Particular solutions in a notched octagon

The vertices are A(2, 0), B(7, 3), C(8, 4), D(7, 6), E(4, 8), F(1, 4), G(0, 2) and H(3, 4), anticlockwise. Enclose the lowest eigenvalues of the continuum −∇² with hard walls.

Bounds are rounded outwards (lower ones down, upper ones up), and the relative error ε is rounded up.

In polar coordinates about a corner, with θ = 0 on the next side and continuous across the polygon, write [ν] = J_ν(0.905r) sin νθ. If ν is a multiple of 180°/angle, this vanishes on both adjacent sides. The sum u of the terms below solves −∇²u = 0.905²u exactly, and is fitted to be small on the walls. Every fit starts from an accurate finite-element estimate of the level.

corner | angle | terms | r, θ at (5, 4.5) | value there
A | 45° | −2.37[4] | 5.408, 25.3° | −0.894
B | 165.96° | −1.53[1.085] + 1.7[2.169] − 1.82[3.254] | 2.500, 98.1° | −0.988
C | 108.43° | 0.95[1.660] − 1.61[3.320] | 3.041, 54.0° | 0.480
D | 150.26° | 1.23[1.198] − 1.83[2.396] | 2.500, 70.6° | 0.569
E | 93.18° | 1.59[1.932] | 3.640, 52.8° | 0.741
F | 169.70° | 1.97[1.061] + 0.61[2.121] + 0.61[3.182] | 4.031, 123.7° | 0.014
G | 29.74° | −3.59[6.051] | 5.590, −7.1° | 0.323
H | 317.73° | 1.01[0.567] + 0.4[1.133] − 0.69[1.700] − 0.12[2.266] + 1.18[2.833] | 2.062, 118.1° | 0.757

side | u at its midpoint, corner by corner | proved bound on its size along the side
AB | 0.394 + 0.184 − 0.379 − 0.188 − 0.165 + 0.145 = −0.009 | 0.039
BC | −0.092 + 0.554 − 0.035 − 0.441 + 0.831 − 0.785 = 0.032 | 0.039
CD | −0.379 − 0.189 + 0.109 − 0.240 + 1.193 − 0.475 = 0.019 | 0.026
DE | −0.248 + 0.786 − 0.232 − 0.044 − 0.890 + 0.647 = 0.019 | 0.023
EF | 0.569 + 0.627 − 0.517 − 0.757 − 0.123 + 0.211 = 0.010 | 0.045
FG | 0.098 + 0.107 − 0.258 + 0.004 − 0.015 + 0.052 = −0.012 | 0.027
GH | 0.2388 − 0.6522 + 0.0656 − 0.3900 − 0.0019 + 0.7387 = −0.0010 | 0.0091
HA | −1.007 + 0.466 − 0.410 − 0.189 + 1.131 − 0.003 = −0.012 | 0.022

On the disc of radius 2.05 about (5, 4.5), the angular mean of u is 1.002 J₀(0.905r), whose square integrates to 1.002²π×2.05²(J₀² + J₁²), with J₀ = 0.308 and J₁ = 0.582 at the rim. So ‖u‖ ≥ 2.39. Then ε = (wall maximum)√area/‖u‖ ≤ 0.045√29/2.39 ≤ 0.11, and Moler–Payne puts a level between 0.905²/(1 ± ε), in [0.737, 0.921]. It is λ₁, since finite elements prove λ₂ ≥ 1.86. Longer sums, with the wavenumber refitted, give:

terms | relative error ε | lower | upper | time
24 | 0.030 | 0.802 | 0.853 | 0.4 s
32 | 0.0041 | 0.8232 | 0.8301 | 0.5 s
40 | 0.00064 | 0.8261 | 0.8272 | 0.6 s
48 | 0.00041 | 0.82632 | 0.82701 | 1.0 s

With one corner left out and all 40 terms placed at the others, ε is 0.92 without H (ν = 0.567), 0.032 without D (ν = 1.198), 0.019 without B (ν = 1.085), 0.0068 without C (ν = 1.660), 0.0037 without F (ν = 1.061), 0.0020 without E (ν = 1.932), 0.0012 without A (ν = 4) and 0.00059 without G (ν = 6.051).

Higher levels are enclosed in the same way, and numbered by finite-element bounds on their neighbours.

level | the one before ≤ | the next ≥ | ε, 48 terms | enclosure
2 | 0.827 | 2.06 | 0.00042 | 1.8787 to 1.8804
3 | 1.88 | 3.09 | 0.00086 | 2.0995 to 2.1032
4 | 2.11 | 3.63 | 0.0016 | 3.158 to 3.169